An image state above a dielectric film in a pressing field

A film of thickness d = 2 and permittivity 1.5 lies on a metal, so v = 0.05/z + 0.24Σ (−0.2)ⁿ⁻¹/(z + 2n) over n ≥ 1. In atomic units H = −½ d²/dz² + V on the continuum z > 0, with a hard wall at 0 and V = −v + 0.0002z. Enclose E, the second level.

Bounds are rounded outwards (lower ones down, upper ones up), and coefficients so as to raise the parabola. Gaps and percentages come from the printed numbers.

Near 0, v ≈ 0.05/z + 0.1094, and far out v ≈ 0.25/z − (1/3)/z². Since V ≥ −0.25/z, the Coulomb level with one node, n = 2, gives E ≥ −0.25²/(2·2²) = −1/128. V is concave in z², so it lies below the parabola −0.00879 + 0.000007579z² that touches at z = 30. Its frequency is ω = √0.000015158, so E ≤ −0.00879 + 3.5ω ≤ 0.00484.

Some values, each from the unrounded v:
z | z·v | V | parabola
0.7 | 0.106 | −0.151 | −0.00879
2 | 0.156 | −0.0776 | −0.00876
6 | 0.205 | −0.0330 | −0.00852
10 | 0.221 | −0.0201 | −0.00803
20 | 0.234 | −0.00772 | −0.00576
40 | 0.242 | 0.00195 | 0.00334
60 | 0.245 | 0.00792 | 0.0185
100 | 0.247 | 0.0175 | 0.0670

Temple's E ≥ ⟨H⟩ − variance/(ρ − ⟨H⟩) needs a floor ρ under all but two levels. Counting nodes in a staircase below V gives ρ = 0.00623.

Lehmann's and Ritz's bounds from z (1 + (α − 0.05)z)exp(−αz), with a geometric sequence of α chosen afresh in each row. The moments (uncertified) are Ritz's, and the variance is that of the mixture with the highest Temple bound. Gaps are relative to the last ⟨v⟩.
functions | first α | ratio | ⟨z⟩ | ⟨v⟩ | variance | lower | upper | gap/⟨v⟩ | seconds, given the α
2 | 0.15 | 1.2 | 23.5 | 0.0142 | 1.1e-6 | −0.00061 | −0.00044 | 0.013 | 0.03
3 | 0.12 | 1.2 | 23.9 | 0.0138 | 9.3e-7 | −0.00060 | −0.00045 | 0.011 | 0.02
4 | 0.08 | 1.5 | 24.2 | 0.0136 | 9.9e-7 | −0.000540 | −0.000457 | 0.0061 | 0.02
6 | 0.1 | 1.3 | 24.0 | 0.0137 | 1.1e-7 | −0.0004765 | −0.0004719 | 3.4e-4 | 0.03
9 | 0.09 | 1.3 | 24.0 | 0.0136 | 2.3e-9 | −0.00047346 | −0.00047322 | 1.8e-5 | 0.04
13 | 0.1 | 1.2 | 24.0 | 0.0136 | 6.7e-12 | −0.00047324454 | −0.00047324364 | 6.6e-8 | 0.06

So −0.00047324454 ≤ E ≤ −0.00047324364. Half of the variance comes from z < 5.2 with two functions, and from z < 55 with 13. Relative to ⟨v⟩, the earlier lower bound falls short of the best upper one by 54% (Coulomb).

Varying d:
d | parabola | lower | upper
0.7 | 0.00461 | −0.001919 | −0.001918
1.4 | 0.00473 | −0.001036 | −0.001035
2 | 0.00484 | −0.000474 | −0.000473
2.8 | 0.00497 | 0.000120 | 0.000121
5.6 | 0.005376 | 0.001508 | 0.001509